Density-matrix conditions for a C₁₀H₁₀ dication with one square in the Hubbard model

The neutral parent is C₁₀H₁₀, with the SMILES [CH2]C(=C)C=C1C=C([CH2])C1=C. Its 10 carbons, numbered in that order, have one π orbital each, and the 10 bonds are 1–2–3, 4–5–6–7–8, 9–10, 2–4, 5–9 and 7–9. The Hamiltonian is H = −t Σ hᵢⱼ + U Σ nᵢ↑nᵢ↓, where hᵢⱼ = Σσ (c†ᵢσ cⱼσ + h.c.) hops along a bond. Here t = 1 and U = 1.5, so energies are in units of t.

We bound E₀, the lowest energy of this finite lattice model with eight π electrons and any spin, by minimizing ⟨H⟩ under conditions that every two-electron density matrix obeys. The dual solutions are verified in interval arithmetic.

Bounds are rounded outwards (lower ones down, upper ones up). Gaps, gains and their percentages come from the printed numbers.

The Hückel levels are ±2.373, ±1.752, ±0.885, ±0.719 and 0 (twice), so eight free electrons close a shell below a gap of 0.719. The best determinant found gives E₀ ≤ −8.9110 and a Lanczos vector of spin 0 over 44,100 determinants gives E₀ ≤ −9.2926, a correlation energy of 0.3816.

Averaged over spin rotations and the symmetry (1↔3), the one- and two-electron density matrices have 1883 distinct entries, which fix ⟨H⟩ and are tied by ⟨Σnᵢ⟩ = 8 and ⟨c†c(Σnᵢ − 8)⟩ = 0. Condition D asks for ⟨A†A⟩ ≥ 0 for every combination A of products cc, which gives blocks of 55 singlet and 45 triplet pairs. Alone, it lets all 28 electron pairs take the ground state of two electrons with the one-body terms divided by 7. That energy is at least −0.6096 for a singlet and −0.5893 for a triplet, so E₀ ≥ 28×(−0.6096) = −17.0688. This puts 6.96 electrons in one orbital.

Q does the same for c†c†, and G for c†c less a constant, with 100 charge and 100 spin operators. T1 and T2 ask for ⟨A†A + AA†⟩ ≥ 0 with A made of ccc or of c†cc, in which three-electron terms cancel. Here their terms lie on at most two atoms or on one of the 14 connected triples. Symmetry splits the blocks further.

conditions | largest block | seconds | E₀ ≥ | gap/correlation energy
DQ | 46 | 5.0 | −10.027 | 192%
DG | 82 | 11 | −9.3867 | 25%
DQG | 82 | 12 | −9.3620 | 18%
DQG + T1 | 98 | 15 | −9.3498 | 15%
DQG + T2 terms within a bond | 82 | 13 | −9.3620 | 18%
DQG + T2 terms on any two atoms | 228 | 21 | −9.3466 | 14%
DQG + T1 + T2 | 303 | 38 | −9.3256 | 8.6%

The optima found violate the missing conditions by these lowest eigenvalues, for A with a unit vector of coefficients over distinct products of spin orbitals.

optimum | Q (singlet, triplet) | G (charge, spin) | T1 (spin ½, 3/2) | T2 (spin ½, 3/2)
D | −2.8, −2.8 | −6.1, −21 | −2.5, −1.9 | −13, −12
DQ | imposed | −0.15, −0.20 | −0.051, −0.018 | −0.22, −0.18
DG | −0.033, −0.0012 | imposed | −0.022, ≥ 0 | −0.020, −0.0047
DQG | imposed | imposed | −0.0052, ≥ 0 | −0.0092, −0.0036
DQG + T1 | imposed | imposed | imposed | −0.0053, −0.0034

A most violated T2 operator at the DQG optimum has 1%, 75% and 24% of its weight on one, two and three atoms. Of the 0.0364 that T1 and T2 gain together, T1 alone brings 34% and T2 within bonds 0%. Taking one block out of DQG lowers its unrounded bound by 0.158 for G's spin block, 0.071 for D's singlets, 0.024 for Q's singlets, 0.017 for G's charge block and 0.007 for D's triplets, and by under 0.001 for Q's triplets. Some of the uncertified optimal moments compare with the symmetry-averaged trial state's as follows.

moment | DQ | DQG | all five | trial state
⟨n₁⟩ | 0.551 | 0.528 | 0.528 | 0.521
⟨n₂⟩ | 0.869 | 0.886 | 0.886 | 0.887
⟨n₄⟩ | 0.783 | 0.776 | 0.771 | 0.767
⟨n₅⟩ | 0.900 | 0.908 | 0.908 | 0.912
⟨n₆⟩ | 0.754 | 0.750 | 0.748 | 0.745
⟨n₁↑n₁↓⟩ | 0.004 | 0.028 | 0.030 | 0.031
⟨n₂↑n₂↓⟩ | 0.073 | 0.157 | 0.162 | 0.164
⟨n₄↑n₄↓⟩ | 0.038 | 0.088 | 0.095 | 0.100
⟨n₅↑n₅↓⟩ | 0.082 | 0.152 | 0.161 | 0.168
⟨n₆↑n₆↓⟩ | 0.031 | 0.077 | 0.083 | 0.091
⟨h₁₂⟩ | 1.214 | 1.224 | 1.227 | 1.234
⟨h₂₄⟩ | 0.800 | 0.843 | 0.841 | 0.828
⟨h₄₅⟩ | 1.302 | 1.294 | 1.310 | 1.322
⟨h₅₆⟩ | 1.009 | 1.022 | 1.027 | 1.036
⟨h₅₉⟩ | 0.639 | 0.678 | 0.674 | 0.659
⟨S₁·S₂⟩ | −0.312 | −0.175 | −0.173 | −0.173
⟨S₂·S₄⟩ | −0.143 | −0.091 | −0.084 | −0.080
⟨S₄·S₅⟩ | −0.405 | −0.218 | −0.221 | −0.220
⟨S₅·S₆⟩ | −0.231 | −0.130 | −0.128 | −0.126
natural occupation 3 | 1.950 | 1.919 | 1.924 | 1.935
natural occupation 4 | 1.882 | 1.878 | 1.890 | 1.925
natural occupation 5 | 0.050 | 0.077 | 0.068 | 0.060
natural occupation 6 | 0.045 | 0.066 | 0.062 | 0.050

As U varies, the first three rungs give these lower bounds.

U | best determinant | trial spin | E₀ ≤ | DQ | DG | DQG | last gap/correlation energy
−4 | −20.494 | 0 | −21.337 | −113.107 | −21.680 | −21.630 | 35%
1 | −9.752 | 0 | −9.923 | −10.346 | −9.962 | −9.954 | 18%
2 | −8.075 | 0 | −8.743 | −9.788 | −8.926 | −8.876 | 20%
4 | −6.050 | 0 | −7.197 | −9.278 | −7.862 | −7.741 | 47%
8 | −4.521 | 0 | −5.806 | −8.928 | −7.125 | −6.902 | 85%
16 | −4.148 | 0 | −4.940 | −8.718 | −6.734 | −6.409 | 185%